Where are the electrons of Ga⁶⁺?

Ga⁶⁺ (manganese-like gallium) has 25 electrons and a fixed nucleus, with H = Σᵢ(−½∇ᵢ² − 31/rᵢ) + W (continuum, nonrelativistic, atomic units), where W sums 1/rᵢⱼ over 300 pairs. Let n count the electrons within R of the nucleus. Bound ⟨n⟩ in an exact ground state, of energy E, for R = 0.07, 0.3, 0.46 and 1.1 bohr.

Bounds are rounded outwards (lower ones down, upper ones up). The gap and percentages come from the printed numbers.

The Hartree–Fock determinant [Ar] 3d⁷ ⁴F gives E ≤ −1911.8. So for any number t, a lower bound L on H + tn gives, in the ground state, t⟨n⟩ ≥ L − E ≥ L + 1911.8. Smearing the 25 electrons to Gaussians of width s lowers their repulsion, and their difference from a screening charge (charges q shaped like exp(−r²/a²)) has a positive Coulomb energy. Dropping that square gives Onsager's inequality W ≥ Σᵢu(rᵢ) − D, with u(r) = maxₛ[Σq erf(r/√(a² + s²))/r − 1/(√(2π)s)] and D = ΣΣqq′/√(π(a² + a′²)). That leaves independent electrons, whose lowest levels we add up. At t = 0, (q, a) = (1.8, 0.05), (6.1, 0.15), (8.5, 0.41), (8.6, 0.7) gives D ≤ 700.70 (the unrounded sum of self-energies near 25.9, 99.0, 70.3, 42.2 and cross terms near 78.4, 41.8, 24.9, 134, 82.7, 102). At a few radii, with one term for each Gaussian and the smeared electron's self-energy last, adding the terms as rounded:

r | best s | u(r) | screened charge 31 − ru
0.02 | 0.034 | 32 + 45 + 23 + 14 − 12 = 102 | 29.0
0.05 | 0.041 | 26.1 + 42.8 + 23.2 + 13.8 − 9.7 = 96.2 | 26.2
0.1 | 0.057 | 16.9 + 37.9 + 22.7 + 13.7 − 7.0 = 84.2 | 22.6
0.2 | 0.091 | 8.9 + 27.2 + 21.2 + 13.4 − 4.4 = 66.3 | 17.7
0.5 | 0.19 | 3.60 + 12.16 + 15.00 + 11.53 − 2.10 = 40.19 | 10.9
1 | 0.39 | 1.80 + 6.10 + 8.39 + 7.93 − 1.02 = 23.20 | 7.8
2 | 0.90 | 0.90 + 3.04 + 4.23 + 4.24 − 0.44 = 11.97 | 7.1

Lower bounds on the filled levels of −½∇² − 31/r + u are 1s² −384.37, 2s² −52.47, 2p⁶ −47.70, 3s² −10.53, 3p⁶ −8.86, 3d⁷ −5.83, so E ≥ −1274.91 − 700.70 ≥ −1975.7. That gap, 63.9 or 3.3% of the upper bound's size, gets divided by t, so t can't be small, while a large t distorts the atom.

The term tn is a barrier of radius R for t > 0, which bounds the count from below, and a well for t < 0, which bounds it from above. The screening is refitted each time. The table has the best t tried from a round series, and, if that gives information, a smaller and a larger one.

R | t | L | count
0.07 | 100 | −1783.4 | ≥ 1.2
0.07 | 200 | −1611.3 | ≥ 1.5
0.07 | 500 | −1265.1 | ≥ 1.2
0.07 | −100 | −2190.2 | ≤ 2.8
0.07 | −200 | −2433.4 | ≤ 2.7
0.07 | −500 | −3455.5 | ≤ 3.1
0.3 | 20 | −1780.7 | ≥ 6.5
0.3 | 50 | −1527.3 | ≥ 7.6
0.3 | 100 | −1305.0 | ≥ 6.0
0.3 | −15 | −2135.1 | ≤ 14.9
0.3 | −30 | −2312.0 | ≤ 13.4
0.3 | −70 | −2927.0 | ≤ 14.6
0.46 | 20 | −1731.1 | ≥ 9.0
0.46 | 50 | −1418.0 | ≥ 9.8
0.46 | 100 | −1159.3 | ≥ 7.5
0.46 | −10 | −2127.7 | ≤ 21.6
0.46 | −20 | −2304.0 | ≤ 19.7
0.46 | −50 | −2943.9 | ≤ 20.7
1.1 | 7 | −1817.3 | ≥ 13.5
1.1 | 15 | −1681.6 | ≥ 15.3
1.1 | 30 | −1517.4 | ≥ 13.1
1.1 | −300 | −9464.7 | ≤ 25.2 (no information)

For the barrier of height 50 and radius 0.46, (q, a) = (1.9, 0.051), (6.1, 0.16), (7.2, 0.67), (9.8, 0.89) gives D ≤ 537.37 and, per electron, the lower bounds 1s² −347.94, 2s² −15.20, 2p⁶ −10.81, 3s² −8.34, 3p⁶ −6.59, 3d⁷ −4.74, so H + tn ≥ −880.54 − 537.37 ≥ −1418.0. Hence ⟨n⟩ ≥ (−1418.0 + 1911.8)/50 ≥ 9.8. Keeping the screening of t = 0 would give only 8.8.

For the well of depth 20 and radius 0.46, (q, a) = (1.3, 0.044), (3.7, 0.11), (7.7, 0.25), (12.2, 0.44) gives D ≤ 864.79 and, per electron, the lower bounds 1s² −392.11, 2s² −63.16, 2p⁶ −57.87, 3s² −13.01, 3p⁶ −12.10, 3d⁷ −11.82, so H + tn ≥ −1439.12 − 864.79 ≥ −2304.0. Hence ⟨n⟩ ≤ (−2304.0 + 1911.8)/(−20) ≤ 19.7. Keeping the screening of t = 0 would give only 20.7.

Taking the best rows, and that the count lies between 0 and 25:

R | subshells with ⟨r⟩ < R | determinant's count | certified count | enclosed charge 31 − ⟨n⟩
0.07 | 1s | 2.0 | 1.5 to 2.7 | 28.3 to 29.5
0.3 | 1s 2s 2p | 10.0 | 7.6 to 13.4 | 17.6 to 23.4
0.46 | 1s 2s 2p | 13.4 | 9.8 to 19.7 | 11.3 to 21.2
1.1 | 1s 2s 2p 3s 3p 3d | 23.9 | 15.3 to 25.0 | 6.0 to 15.7

The intervals span 60%, 58%, 74% and 41% of the determinant's counts. On average at most 9.7 electrons lie beyond 1.1 bohr.